O(8) quantum rotors on the square lattice

Each site of the infinite square lattice has a unit vector n with 8 components, whose squared angular momentum L² has levels l(l + 6). A site has 4 neighbours.
H = ½ Σ L_i² − 30 Σ_⟨ij⟩ n_i·n_j.
Bound the ground-state energy per site, e.

Bounds are rounded outwards (lower ones down, upper ones up). Gaps come from the printed bounds.

Write the coupling as −60n·γn, where the matrix γ has 1/4 on bonds. Then −1 ≤ γ ≤ 1, and dropping L² gives e ≥ −60. Next give each bond the share |γ_ij| of its ends' kinetic energy. Its ground state is rotation invariant, and there it is |γ_ij| times the pendulum L² − 120 cos θ, with cos θ = n_i·n_j, which is tridiagonal on the zonal harmonics C_l, since cos θ C_l = ((l + 6)C_(l+1) + l C_(l−1))/(2l + 6). Its off-diagonal entries are negative, so putting any positive numbers in place of the C_l bounds it by the least ratio of a row's value to its C_l. Successive ratios C_l/C_(l−1) = 0.616, 0.539, 0.473, 0.417, 0.37, 0.332, 0.314, 0.399, 1, 1, … give at least −73.96. The shares add up to ½ per site, so e ≥ −36.980.

Completing a square gives L_i² ≥ div F_i − F_i² for any tangent field F_i. For a matrix B = b(γ), let F_i be the part of (Bn)_i tangent to the sphere, and s = n_i·(Bn)_i. Then L_i² ≥ 7(B_ii − s) + s² − (Bn)_i², and s² − 7s ≥ −49/4. What is left of H is a quadratic form in unit vectors, which its extreme eigenvalue bounds, so
e ≥ (7/2) tr b − 49/8 − ½ max(b² + 120γ),
with the trace taken per site and the maximum over −1 ≤ γ ≤ 1. Closed walks give tr γ² = 4/4² = 1/4, tr γ⁴ = 36/4⁴ and tr γ⁶ = 400/4⁶, while tr γ = tr γ³ = tr γ⁵ = 0.
b = 8.78 − 6.83γ has tr b = 8.78 and b² + 120γ = 77.0884 + 0.0652γ + 46.6489γ² ≤ 123.803, so e ≥ −37.297.
b = 10.85 − 6.57γ − 3.37γ² has tr b = 10.0075 and b² + 120γ = 117.7225 − 22.569γ − 29.9641γ² + 44.2818γ³ + 11.3569γ⁴ ≤ 120.845, so e ≥ −31.522.
b = 10.97 − 5.47γ − 2.93γ² − 1.99γ³ has tr b = 10.2375 and b² + 120γ = 120.3409 − 0.0118γ − 34.3633γ² − 11.6064γ³ + 30.3555γ⁴ + 11.6614γ⁵ + 3.9601γ⁶ ≤ 120.341, so e ≥ −30.465.
The spherical model's b = √(120 − 120γ) has tr b ≥ 10.4951 by Gauss quadrature, so e ≥ −29.393, which is the spin-wave energy less 49/8.

From above, independent rotors with |ψ|² = exp(κ cos θ) have ⟨cos θ⟩ = m(κ) = I₄(κ)/I₃(κ) and energy (7/8)κm − 60m². At κ = 19, m = 0.82851 and e ≤ −27.411. If |ψ|² is the distribution of the directions of correlated Gaussian vectors, the bound is only −26.223.

The table collects the lower bounds, by the degree of b. Gaps to −27.411 are relative to the best trial state's |e|, 27.411.
method | e ≥ | gap | seconds
single bonds | −36.980 | 35% | –
degree 1 | −37.297 | 36% | 0.007
degree 2 | −31.522 | 15% | 0.007
degree 3 | −30.465 | 11% | 0.009
degree 5 | −29.765 | 8.6% | 0.02
degree 8 | −29.510 | 7.7% | 0.08
square root | −29.393 | 7.2% | 0.08
So −29.393 ≤ e ≤ −27.411. Second-order perturbation theory gives −(2 × 900)/56 ≈ −32.143, below the proved floor. Spin waves give −60 + 7/2 × 10.495 ≈ −23.27, above a trial state.
The structure factor S(k) averages to n² = 1 over the zone. For k ≠ 0, reflection positivity caps each component's susceptibility at 1/ε, with ε = 120(1 − γ(k)), and its double commutator with H is 7/8. So S(k) ≤ ½√(56/ε), whose average is at most ½√56 × 0.118. The rest, at least 0.55, must sit at k = 0, which proves long-range order.

With the coupling scaled, and the better lower bound's gap relative to the size of the upper bound:
factor | e ≥ (bonds) | e ≥ (square root) | e ≤ | state | gap
1/8 | −1.715 | −0.607 | −0.460 | Gaussian | 32%
1/4 | −5.40 | −2.76 | −2.08 | Gaussian | 33%
1/2 | −14.87 | −10.16 | −8.69 | product | 17%
2 | −85.80 | −74.18 | −71.51 | product | 3.7%
4 | −189.96 | −172.66 | −169.03 | product | 2.1%
16 | −856.20 | −819.20 | −812.33 | product | 0.85%